The 2pσ level of CH⁶⁺ at R = 4 bohr

An electron in ℝ³ has H = −½Δ − 6/r_A − 1/r_B in atomic units, with A and B fixed 4 apart. In ξ = (r_A+r_B)/4 and η = (r_B−r_A)/4, 2pσ has axial angular momentum m = 0, no node in ξ and one node in η. We enclose the 2pσ eigenvalue E.

Bounds are rounded outwards (lower ones down, upper ones up). Gaps and percentages come from the printed numbers, unless stated otherwise.

At R = 0 the level is the 2p state of charge 7, at −49/8. 1sσ and 2pσ never cross, so at large R they end at −18 (n = 1 on A) and −9/2 (n = 2 on A), 2pσ with parabolic numbers n₁ = 0, n₂ = 1. The multipole series −9/2 − 1/R − 1/(2R²) − 1/(6R³) estimates −4.78385, without proof.

With E = −(1/8)p², 2r_Ar_B(H−E) splits into
X = −∂(ξ²−1)∂ + p²(ξ²−1) − 28ξ on ξ > 1 and Y = −∂(1−η²)∂ + p²(1−η²) − 20η on |η| < 1.
Let α be X's lowest eigenvalue, and β Y's second. Both grow with p, and they cancel at the p of 2pσ. So any p and λ with α ≥ λ ≥ −β prove E ≥ −(1/8)p², and the reverse inequalities prove the reverse.

For a lower bound take p = 6.25 and λ = −17, and put ν = 28/2p = 56/25 and x = 12.5(ξ−1). Expand in Laguerre functions, f = e^(−x/2) Σ cₖLₖ(x). X is the diagonal 25(k+1/2) − ν(ν−1) − 28, plus D†D with D = x d/dx + x/2 − 31/25. D†D is a sum of squares that link neighbouring k. Dropping the squares that reach k ≥ 2 can only lower X + 17. It leaves a diagonal tail ≥ 48.7 and this form, exact in the proof and rounded here:
−1.278c₀² + 23.72c₁² + (1.24c₀ + c₁)².
Gaussian elimination, here and below on the exact form, gives the pivots 0.260 (c₀), 18.8 (c₁). Each negative one counts an eigenvalue under λ, and with no negative pivot, α ≥ −17.

On series Σ (2l+1)uₗPₗ(η) of Legendre polynomials, Y − 17 has the form Σ [(2l+1)(l²+l−37)uₗ² + 20(l+1)(uₗ−uₗ₊₁)² + 39.0625(l+1)(l+2)(uₗ−uₗ₊₂)²/(2l+3)]. Dropping the squares that reach l ≥ 9 leaves a tail ≥ 53 and this symmetric 9×9 band matrix:
l | diagonal | to l+1 | to l+2 | pivot
0 | 9.042 | −20 | −26.04 | 9.04
1 | 1.875 | −40 | −46.88 | −42.4
2 | 38.01 | −60 | −66.96 | 188
3 | 98.68 | −80 | −86.81 | 138
4 | 200.5 | −100 | −106.5 | 148
5 | 356.0 | −120 | −126.2 | 170
6 | 577.4 | −140 | −145.8 | 215
7 | 711.2 | −160 | – | 189
8 | 900.8 | – | – | 95.7
With one negative pivot, β ≥ 17 and E ≥ −(1/8)(6.25)² ≥ −4.89.

For an upper bound keep every square, but set the coefficients with k ≥ 2 or l ≥ 9 to zero, which can only raise α and β. At p = 6.15, λ = −17 and ν = 280/123, X + 17 gives
−1.606c₀² + 22.99c₁² + (1.276c₀ + c₁)² + (0.2764c₁)²,
which is about −3.4 at (c₀, c₁) = (12, −1), so α < −17. Y − 17 gives Σ [(2l+1)(l²+l−37)uₗ² + 20(l+1)(uₗ−uₗ₊₁)² + 37.8225(l+1)(l+2)(uₗ−uₗ₊₂)²/(2l+3)]:
l | diagonal | to l+1 | to l+2 | pivot
0 | 8.215 | −20 | −25.22 | 8.22
1 | 0.387 | −40 | −45.39 | −48.3
2 | 35.05 | −60 | −64.84 | 170
3 | 94.44 | −80 | −84.05 | 130
4 | 195.0 | −100 | −103.2 | 136
5 | 349.2 | −120 | −122.2 | 144
6 | 569.4 | −140 | −141.2 | 130
7 | 867.4 | −160 | – | −91.7
8 | 1255 | – | – | 4079
With 2 negative pivots, β < 17 and E < −4.72.

Keeping N Laguerre and L Legendre terms, and tuning p, gives these bounds on E. The spreads are the distances between the two bounds on α, and on β, at the true p.
N | L | α spread | β spread | lower | upper | gap/(−E) | time
0 | 0 | – | – | −65.5 | none | – | 6 ms
2 | 3 | 0.0002 | 39 | −40.1 | −2.6 | 784% | 7 ms
2 | 5 | 0.0002 | 13 | −10.8 | −3.9 | 144% | 7 ms
2 | 7 | 0.0002 | 4 | −5.62 | −4.63 | 21% | 7 ms
2 | 9 | 0.0002 | 0.3 | −4.833 | −4.777 | 1.2% | 8 ms
2 | 11 | 0.0002 | 0.005 | −4.7855 | −4.7843 | 0.025% | 9 ms
2 | 13 | 0.0002 | 4×10⁻⁵ | −4.784503 | −4.784455 | 0.0010% | 8 ms
3 | 15 | 1×10⁻⁷ | 2×10⁻⁷ | −4.784459155 | −4.784459084 | 1.5×10⁻⁶% | 9 ms
The first row, with no squares, solves 2p + 14/p − 196/p² = 46. With long cuts but one whole group of squares omitted, the bound is −29.2 without p²(1−η²) (510% too low), −18.9 without 20(1−η) (295% too low) and −5.07 without D†D (6.0% too low). The estimate −4.78385 was 0.013% too high.

Uncertified, the eigenfunctions of X and Y for 2pσ have ⟨ξ⟩ = 1.090, ⟨ξ²⟩ = 1.195, ⟨η⟩ = 0.740 and ⟨η²⟩ = 0.583. So ⟨1/r_A⟩ = (1/2)(1.090 + 0.740)/(1.195 − 0.583) = 1.50, ⟨1/r_B⟩ = (1/2)(1.090 − 0.740)/(1.195 − 0.583) = 0.286. Their unrounded values give ⟨−½Δ⟩ = 4.46 and, by the virial theorem, dE/dR = 0.081.

Changing the number of η nodes from 1, cuts that reach a gap of 0.01% before rounding give:
level | ξ, η nodes | p | N | L | E
1sσ | 0, 0 | 12 | 2 | 14 | [−18.251, −18.249]
2pσ | 0, 1 | 6.2 | 2 | 12 | [−4.7846, −4.7844]
3dσ | 0, 2 | 4.4 | 3 | 11 | [−2.4180, −2.4178]
4fσ | 0, 3 | 3.9 | 3 | 11 | [−1.8819, −1.8817]
5gσ | 0, 4 | 3.1 | 4 | 11 | [−1.1792, −1.1791]